Frustrated array of π junctions at offset charge 1/2 on the zigzag chain: moment bootstrap

On the infinite zigzag chain (short bonds join i to i + 1, and long bonds i to i + 2), each site has a phase θ and an integer charge n = −i∂/∂θ. A site has 2 short bonds and 2 long bonds. With ν = n − 1/2 and θ_ij = θ_i − θ_j,
H = ½ Σ ν_i² + ½ Σ_short cos θ_ij + (1/8) Σ_long cos θ_ij.
Bound the ground-state energy per site, e.

Bounds and proved ranges are rounded outwards (lower ends down, upper ends up). Gaps come from the rounded bounds.

A first lower bound is an uncertainty relation. Let C + iS = −½ Σ_short exp i(θ − θ_j) − (1/8) Σ_long exp i(θ − θ_j) around a site, so that C² + S² ≤ 25/16. For A = ν − i(1/2)S, A†A ≥ 0 reads ν² ≥ ½C − ¼S². A site's energy is at least ½ν² − ½C ≥ (1/8)C² − ¼C − 25/128, so e ≥ −41/128. Using instead ν² ≥ 1/4 and C ≤ 5/4 gives −1/2.

Trial states give the upper bounds −0.0064 from a mean-field product with ⟨n⟩ = 0.50 and |⟨exp iθ⟩| = 0.67; −0.0393 from a product of clusters of 4 sites; −0.0410, −0.0512, −0.0523 and −0.0524 from matrix-product states of bond dimension 2, 4, 8 and 12.

The bootstrap works with the moments of a large periodic lattice's ground state, which stays a ground state when averaged over the space group, complex conjugation, the global phase and (θ, ν) → (−θ, −ν). Let 1 be a neighbour of site 0 across a short bond and 2 be a neighbour across a long bond, with a prime for another such neighbour, and average over the choices. Products are Weyl-ordered. Then
e = ½⟨ν²⟩ + ½⟨cos(θ₀ − θ₁)⟩ + (1/8)⟨cos(θ₀ − θ₂)⟩.
Minimizing this under constraints that the ground state obeys gives a lower bound. For any operators O, the matrix ⟨O†O′⟩ is positive (positivity), and ⟨[H, O]⟩ = 0 (stationarity). As no O can lower the energy, the matrix G(O, O′) = ½⟨O†[H, O′] + O′†[H, O]⟩ is positive too (stability). For example,
⟨[H, ν₀ exp i(θ₀ − θ₁)]⟩ = 1/4 + ¼⟨cos(θ₁ − θ₁′)⟩ + (1/8)⟨cos(θ₁ − θ₂)⟩ − ⟨ν₀ν₁ cos(θ₀ − θ₁)⟩ + ⟨ν₀² cos(θ₀ − θ₁)⟩ − ¼⟨cos(2θ₀ − 2θ₁)⟩ − ¼⟨cos(2θ₀ − θ₁ − θ₁′)⟩ − (1/8)⟨cos(2θ₀ − θ₁ − θ₂)⟩ = 0
⟨[H, ν₀ exp i(θ₀ − θ₂)]⟩ = 1/16 + ½⟨cos(θ₁ − θ₂)⟩ + (1/16)⟨cos(θ₂ − θ₂′)⟩ − ⟨ν₀ν₂ cos(θ₀ − θ₂)⟩ + ⟨ν₀² cos(θ₀ − θ₂)⟩ − (1/16)⟨cos(2θ₀ − 2θ₂)⟩ − ½⟨cos(2θ₀ − θ₁ − θ₂)⟩ − (1/16)⟨cos(2θ₀ − θ₂ − θ₂′)⟩ = 0
G(ν, ν) = −½⟨cos(θ₀ − θ₁)⟩ − (1/8)⟨cos(θ₀ − θ₂)⟩
G(exp(iθ), exp(iθ)) = 1/2
G(ν exp(iθ), ν exp(iθ)) = 1/8 + (3/2)⟨ν²⟩ − ½⟨cos(θ₀ − θ₁)⟩ − (1/8)⟨cos(θ₀ − θ₂)⟩
G(exp(iθ), ν exp(iθ)) = 1/4 + ⟨ν²⟩

The first rung is positivity for the operators 1, ν₀, and ν_j and exp ±iθ_0j for the 4 neighbours j of site 0. Later rungs add stationarity and stability, which grow with the moments in use, and these groups of operators (not counting any that the first rung has):
phases (29 operators): exp iθ within seven steps
far (42 operators): ν and exp iθ_ij on bonds with an end within two steps
two-step (20 operators): exp iθ_ik for two-step paths ijk that contain site 0
doubles (44 operators): exp 2iθ_ij on bonds at site 0, and exp ±i(θ_ji + θ_jk) for paths ijk that contain site 0
kicks (26 operators): exp iθ_i times 1, ν_i, ν_j or exp iθ_ij on the same bonds
currents (16 operators): ν_i exp ±iθ_ij there
integers: ⟨O†N(N − 1)O′⟩ is positive for phase factors O, as N = n₀ or n₀ + n_j is a whole number
Each dual certificate is checked in interval arithmetic. Its residual is controlled by a priori bounds from ⟨ν²⟩ ≤ 1.6, which holds because e is at most the energy of n = 0.

Each row keeps the earlier constraints. Where there was a choice, the first column shows the gap that each candidate would leave, and the best was taken. Gaps to −0.0524 are relative to the best trial state's gain over the state n = 0, which is 1/8 + 0.0524 = 0.1774.
gap if added | added | moments | largest matrix | e ≥ | gap | seconds (other candidates excluded)
– | first rung | 15 | 14 | −0.1449 | 52% | 0.02
phases 52%, far 51%, two-step 48%, doubles 34%, kicks 36%, currents 36%, integers 41%, stationarity 52%, stability 52% | doubles | 166 | 58 | −0.1121 | 34% | 0.07
phases 34%, far 32%, two-step 31%, kicks 33%, currents 28%, integers 26%, stationarity 34%, stability 34% | integers | 240 | 58 | −0.0987 | 26% | 0.1
phases 26%, far 25%, two-step 25%, kicks 19%, currents 13%, stationarity 25%, stability 26% | currents | 249 | 74 | −0.0750 | 13% | 0.1
phases 12%, far 8.0%, two-step 7.9%, kicks 12%, stationarity 12%, stability 12% | two-step | 486 | 94 | −0.0664 | 7.9% | 0.3
phases 7.9%, far 7.8%, kicks 7.9%, stationarity 7.1%, stability 7.6% | stationarity | 486 | 94 | −0.0650 | 7.1% | 0.4
phases 7.1%, far 6.9%, kicks 7.1%, stability 6.7% | stability | 642 | 94 | −0.0643 | 6.7% | 1
phases 6.7%, far 6.5%, kicks 6.7% | far | 956 | 130 | −0.0640 | 6.5% | 3
phases 6.5%, kicks 6.5% | phases | 976 | 130 | −0.0640 | 6.5% | 3
– | kicks | 1246 | 130 | −0.0640 | 6.5% | 5
The last rung has 132 stationarity equations. Its gap is 26% without integers, 12% without currents, 8.8% without doubles, 7.4% without stationarity, 6.9% without stability, 6.8% without two-step, 6.7% without far and still 6.5% without kicks or without phases.

Some optimal moments of the first and last rungs follow. They are uncertified, and quantities at an optimum use their unrounded values. Extremizing a moment on the last rung, with the energy held below the best trial state's, proves a range for it. A dash marks a first-rung moment that isn't in e, or a range that wasn't calculated.
moment | first rung | last rung | proved range
⟨ν²⟩ | 0.124 | 0.302 | 0.280 to 0.345
⟨cos(θ₀ − θ₁)⟩ | −0.37 | −0.51 | −0.56 to −0.37
⟨cos(θ₀ − θ₂)⟩ | −0.19 | 0.32 | −0.08 to 0.45
⟨ν₀ν₁⟩ | – | −0.134 | –
⟨cos(2θ₀ − 2θ₁)⟩ | – | 0.062 | –
At the last optimum, G(exp(iθ), ν exp(iθ))² ≤ G(exp(iθ), exp(iθ)) G(ν exp(iθ), ν exp(iθ)) reads 0.552² ≤ 0.500 × 0.793. In all, −0.0640 ≤ e ≤ −0.0524.

With doubles, integers, currents, two-step and stationarity added, at other Josephson couplings:
factor | e ≥ | trial state's e | ⟨ν²⟩
1/4 | 0.0832 | 0.0878 | 0.249 to 0.268
1/2 | 0.0375 | 0.0451 | 0.250 to 0.292
2 | −0.301 | −0.285 | 0.35 to 0.47
4 | −0.841 | −0.823 | 0.55 to 0.68